Ising model on the trellis lattice, with J₁, J₂, J₂′, J₄, J₆ and h

The infinite trellis lattice has sites (0,0), (0,1), repeated with periods (2,0) and (1,2), with metric R² = x² + 3y². Each site has a spin σ = ±1, and H = Σ J σᵢσⱼ − Σ h σᵢ, counting each pair once, with couplings labelled by symmetry class.

class | R² | example | pairs per site
1 | 3 | (0,0) to (0,1) | 1/2
2 | 4 | (1,−1) to (0,0) | 1
2′ | 4 | (0,0) to (2,0) | 1
4 | 12 | (3,−1) to (0,0) | 1
6 | 16 | (0,0) to (4,0) | 1

Bound the ground-state energy per site, E₀, for (J₁, J₂, J₂′, J₄, J₆, h) = (4, −2, 3, 2, 2, 6), (−8, −3, 6, 6, 4, 9), (−4, 2, 4, 2, −1, 15), (−8, 5, 2, 2, 1, 12), (−5, 1, 1, 5, 1, 14) and (4, 2, 1, 2, 1, 9).

With spatial averages M = ⟨σ⟩ and C = ⟨σᵢσⱼ⟩, the energy per site is E = (1/2)J₁C₁ + J₂C₂ + J₂′C₂′ + J₄C₄ + J₆C₆ − hM. An inequality that holds in every state of a small cluster can be averaged over all the cluster's symmetry images. That makes it a linear constraint on these moments in any configuration, periodic or not. Below, a, b, c, … are the values on a cluster's sites, in order, and brackets give the classes of their pairs. Each step adds a constraint that the last optimum violates, and minimizes E again. The steps were picked from a wider search, with the final certificate known.

For (4, −2, 3, 2, 2, 6), E = −6M + 2C₁ − 2C₂ + 3C₂′ + 2C₄ + 2C₆. Term by term, E ≥ −17 at the moments (M, C₁, C₂, C₂′, C₄, C₆) = (1, −1, 1, −1, −1, −1).
On the pair a (0,0), b (4,0) [in class 6], L₁ = ⟨(1−a)(1−b)⟩ = 1 − 2M + C₆ ≥ 0. It was −2 at the last optimum; now linear programming gives E ≥ −13 at (1, −1, 1, −1, −1, 1).
On (3,−1), (0,0) [in class 4], L₂ = ⟨(1−a)(1−b)⟩ = 1 − 2M + C₄ ≥ 0. It was −2; now E ≥ −11 at (0, −1, 1, −1, −1, −1).
On the equilateral triangle a (1,−1), b (0,0), c (2,0) [ab, ac in class 2; bc in 2′], ⟨(b+c−a)²⟩ = 3 − 4C₂ + 2C₂′ ≥ 1, as the sum is odd, so L₃ = 1 − 2C₂ + C₂′ ≥ 0. It was −2; now E ≥ −9 at (0, −1, 0, −1, −1, −1).
On (−2,0), (0,0), (2,0) [ab, bc in 2′; ac in 6], (a+b+c)² ≥ 1 gives L₄ = 1 + 2C₂′ + C₆ ≥ 0. It was −2; now E ≥ −7 at (1, −1, 0, −1, 1, 1).
On (0,0), (0,1) [in class 1], L₅ = ⟨(1−a)(1−b)⟩ = 1 − 2M + C₁ ≥ 0. It was −2, but (0, −1, 1/2, 0, −1, −1) still reaches −7.
On (1,−1), (−2,0), (0,0) [ac in 2; bc in 2′; ab in 4], (a+b−c)² ≥ 1 gives L₆ = 1 − C₂ − C₂′ + C₄ ≥ 0. It was −1/2; now E ≥ −45/7 at (1/7, −5/7, 3/7, −1/7, −5/7, −5/7).
The certificate is E + 45/7 = (1/7)L₁ + (6/7)L₂ + (3/7)L₃ + (13/7)L₄ + 2L₅ + (8/7)L₆, in which no term is negative. From above, a search of periodic cells suggests σ = −1 only where 4x + y ≡ 0, 3, 4, 7, 8, 13 mod 14 (14-site cell). Per cell 6 of 7, 4 of 14, 8 of 14, 12 of 14 and 12 of 14 pairs are antiparallel, which matches the optimum, so E₀ = −45/7.
Relative to the ordering energy (a uniformly random configuration’s energy minus this one’s), 45/7, the gap went 164%, 102%, 71%, 40%, 8.9%, 8.9%, 0, and dropping one constraint reopens it to 1.1% (L₁), 8.9% (L₂), 8.9% (L₃), 40% (L₄), 8.9% (L₅) or 8.9% (L₆). For general couplings the multipliers are (8J₆ + 3h − 3J₁ − 2J₂ − 4J₂′ − 6J₄)/14 on L₁, (J₂ + 2J₂′ + 3J₄ + 2h − 2J₁ − 4J₆)/7 on L₂, (J₂′ + h − J₁ − 3J₂ − 2J₄ − 2J₆)/7 on L₃, (3J₁ + 2J₂ + 4J₂′ + 6J₄ + 6J₆ − 3h)/14 on L₄, J₁/2 on L₅ and (2J₁ − J₂ − 2J₂′ + 4J₄ + 4J₆ − 2h)/7 on L₆. Varying h alone, the proof holds for 16/3 ≤ h ≤ 10. Below 16/3 the structure is beaten by σ = −1 only where 2x + 3y ≡ 0, 1, 2 mod 6 (6-site cell), with moments (0, −1, 1/3, −1/3, −1, −1/3). Above 10 it is beaten by σ = −1 only where 2x + 3y ≡ 0, 5 mod 6 (6-site cell), with moments (1/3, −1/3, 1/3, −1/3, −1/3, −1/3).

For (−8, −3, 6, 6, 4, 9), E = −9M − 4C₁ − 3C₂ + 6C₂′ + 6C₄ + 4C₆. With L₁ to L₆, E ≥ −102/7 at (1/7, 1, 3/7, −1/7, −5/7, −5/7).
The certificate is E + 102/7 = (5/14)L₁ + (29/7)L₂ + (4/7)L₃ + (51/14)L₄ + (13/7)L₆ + 4(1 − C₁). Take σ = −1 only where x ≡ 0, 1, 2 mod 7 (14-site cell). Per cell 0 of 7, 4 of 14, 8 of 14, 12 of 14 and 12 of 14 pairs are antiparallel, which matches the optimum, so E₀ = −102/7.
Relative to the ordering energy, 102/7, dropping one constraint reopens the gap to 1.2% (L₁), 44% (L₂), 5.2% (L₃), 37% (L₄) or 6.4% (L₆). As C₄ = −5/7 − (3/7)L₁ + (3/7)L₂ − (2/7)L₃ + (3/7)L₄ + (4/7)L₆, any configuration within ε of E₀ has −5/7 − (6/5)ε ≤ C₄ ≤ −5/7 + (4/13)ε.

For (−4, 2, 4, 2, −1, 15), E = −15M − 2C₁ + 2C₂ + 4C₂′ + 2C₄ − C₆. With L₁ to L₆, E ≥ −22 at (1, 1, −1, −1, 1, 1).
On (0,0), (2,0) [in class 2′], L₇ = ⟨(1−a)(1−b)⟩ = 1 − 2M + C₂′ ≥ 0. It was −2; now E ≥ −14 at (1, 1, −1, 1, 1, 1).
On (1,−1), (0,0) [in class 2], L₈ = ⟨(1−a)(1−b)⟩ = 1 − 2M + C₂ ≥ 0. It was −2; now E ≥ −11 at (0, 1, −1, −1, −1, 1).
On the sites of L₆, (a+b+c)² ≥ 1 gives L₉ = 1 + C₂ + C₂′ + C₄ ≥ 0. It was −2; now E ≥ −32/3 at (1/3, 1, −1/3, −1/3, −1/3, 1).
On the rhombus a (−1,−1), b (1,−1), c (0,0), d (2,0) [ac, bc, bd in 2; ab, cd in 2′; ad in 4], ⟨(a+b+c+d−1)²⟩ = 5 − 8M + 6C₂ + 4C₂′ + 2C₄ ≥ 1, so L₁₀ = 2 − 4M + 3C₂ + 2C₂′ + C₄ ≥ 0. It was −4/3; now E ≥ −21/2 at (1/2, 1, 0, 0, 0, 1).
The certificate is E + 21/2 = (15/8)L₂ + (15/4)L₇ + (13/8)L₈ + (1/8)L₁₀ + 2(1 − C₁) + (1 − C₆). Take σ = −1 only at (0,0), (0,1), with periods (4,0), (2,4) (8-site cell). Per cell 0 of 4, 4 of 8, 4 of 8, 4 of 8 and 0 of 8 pairs are antiparallel, which matches the optimum, so E₀ = −21/2.
Relative to the ordering energy, 21/2, the gap went 110%, 33%, 4.8%, 1.6%, 0, and dropping one constraint reopens it to 14% (L₂), 24% (L₇), 21% (L₈) or 1.6% (L₁₀). The simpler choice of σ = +1 everywhere has moments (1, 1, 1, 1, 1, 1), so the certificate's nonzero term is L₁₀ = 4, and it lies (1/8)·4 = 1/2 above the lower bound.

For (−8, 5, 2, 2, 1, 12), E = −12M − 4C₁ + 5C₂ + 2C₂′ + 2C₄ + C₆. With L₁ to L₁₀, E ≥ −10 at (1/2, 1, 0, 0, 0, 0).
On a (−1,−1), b (1,−1), c (−2,0), d (0,0), e (2,0) [ac, ad, bd, be in 2; ab, cd, de in 2′; ae, bc in 4; ce in 6], ⟨(a+b+c+d+e−2)²⟩ = 9 − 20M + 8C₂ + 6C₂′ + 4C₄ + 2C₆ ≥ 1, so L₁₁ = 4 − 10M + 4C₂ + 3C₂′ + 2C₄ + C₆ ≥ 0. It was −1, but (0, 1, −1, 1, −1, −1) still reaches −10.
On (1,−1), (0,0), (4,0) [ab in 2; ac in 4; bc in 6], (a+b+c)² ≥ 1 gives L₁₂ = 1 + C₂ + C₄ + C₆ ≥ 0. It was −2; now E ≥ −86/9 at (1/3, 1, −1/3, 5/9, −1/3, −1/3).
On a (−1,−1), b (3,−1), c (0,0), d (2,0) [ac, bd in 2; cd in 2′; ad, bc in 4; ab in 6], ⟨(a+b+c+d−1)²⟩ = 5 − 8M + 4C₂ + 2C₂′ + 4C₄ + 2C₆ ≥ 1, so L₁₃ = 2 − 4M + 2C₂ + C₂′ + 2C₄ + C₆ ≥ 0. It was −4/9; now E ≥ −66/7 at (3/7, 1, −1/7, 3/7, −1/7, −1/7).
The certificate is E + 66/7 = (1/7)L₁ + (2/7)L₂ + (15/7)L₈ + (4/7)L₁₁ + (2/7)L₁₃ + 4(1 − C₁). Take σ = −1 only where x ≡ 0, 2 mod 7 (14-site cell). Per cell 0 of 7, 8 of 14, 4 of 14, 8 of 14 and 8 of 14 pairs are antiparallel, which matches the optimum, so E₀ = −66/7.
Relative to the ordering energy, 66/7, the gap went 6.1%, 6.1%, 1.3%, 0, and dropping one constraint reopens it to 1.8% (L₁), 1.3% (L₂), 18% (L₈), 6.1% (L₁₁) or 1.3% (L₁₃). For general couplings the multipliers are (5J₆ + h − 2J₂ − J₂′ − 2J₄)/7 on L₁, (3J₄ + 2h − 4J₂ − 2J₂′ − 4J₆)/7 on L₂, (5J₂ − 8J₂′ − 2J₄ − 2J₆ + h)/7 on L₈, (6J₂′ + h − 2J₂ − 2J₄ − 2J₆)/14 on L₁₁, (6J₂ − 4J₂′ + 6J₄ + 6J₆ − 3h)/14 on L₁₃ and −J₁/2 on (1 − C₁). Varying h alone, the proof holds for 11 ≤ h ≤ 40/3. Above 40/3 the structure is beaten by σ = −1 only where x ≡ 0 mod 5 (10-site cell), with moments (3/5, 1, 1/5, 1/5, 1/5, 1/5).

For (−5, 1, 1, 5, 1, 14), E = −14M − (5/2)C₁ + C₂ + C₂′ + 5C₄ + C₆. With L₁ to L₁₃, E ≥ −93/10 at (3/5, 1, 1/5, 1/5, 1/5, 1/5).
The certificate is E + 93/10 = (4/5)L₁ + (23/5)L₂ + (2/5)L₇ + (1/5)L₈ + (1/5)L₁₁ + (5/2)(1 − C₁). Take σ = −1 only where x ≡ 0 mod 5 (10-site cell). Per cell 0 of 5, 4 of 10, 4 of 10, 4 of 10 and 4 of 10 pairs are antiparallel, which matches the optimum, so E₀ = −93/10.
Relative to the ordering energy, 93/10, dropping one constraint reopens the gap to 13% (L₁), 28% (L₂), 2.2% (L₇), 2.2% (L₈) or 2.2% (L₁₁). The simpler choice of σ = −1 only where 2x − y ≡ 0, 5 mod 6 (6-site cell) has moments (1/3, 1, 1/3, −1/3, −1/3, −1/3), so the certificate's nonzero term is L₈ = 2/3, and it lies (1/5)·(2/3) = 2/15 above the lower bound.

For (4, 2, 1, 2, 1, 9), E = −9M + 2C₁ + 2C₂ + C₂′ + 2C₄ + C₆. With L₁ to L₁₃, E ≥ −31/7 at (3/7, −1/7, −1/7, 3/7, −1/7, −1/7).
The certificate is E + 31/7 = (1/7)L₁ + (2/7)L₂ + 2L₅ + (1/7)L₈ + (1/14)L₁₁ + (11/14)L₁₃. Take σ = −1 only where 2x − y ≡ 0, 1, 4, 5 mod 14 (14-site cell). Per cell 4 of 7, 8 of 14, 4 of 14, 8 of 14 and 8 of 14 pairs are antiparallel, which matches the optimum, so E₀ = −31/7.
Relative to the ordering energy, 31/7, dropping one constraint reopens the gap to 3.9% (L₁), 2.9% (L₂), 40% (L₅), 1.6% (L₈), 1.6% (L₁₁) or 7.9% (L₁₃). As C₆ = −1/7 + (5/7)L₁ − (4/7)L₂ − (2/7)L₈ − (1/7)L₁₁ + (3/7)L₁₃, any configuration within ε of E₀ has −1/7 − 2ε ≤ C₆ ≤ −1/7 + 5ε.

The searches whose results were kept took 0.02 s, with candidate clusters and inequalities already listed.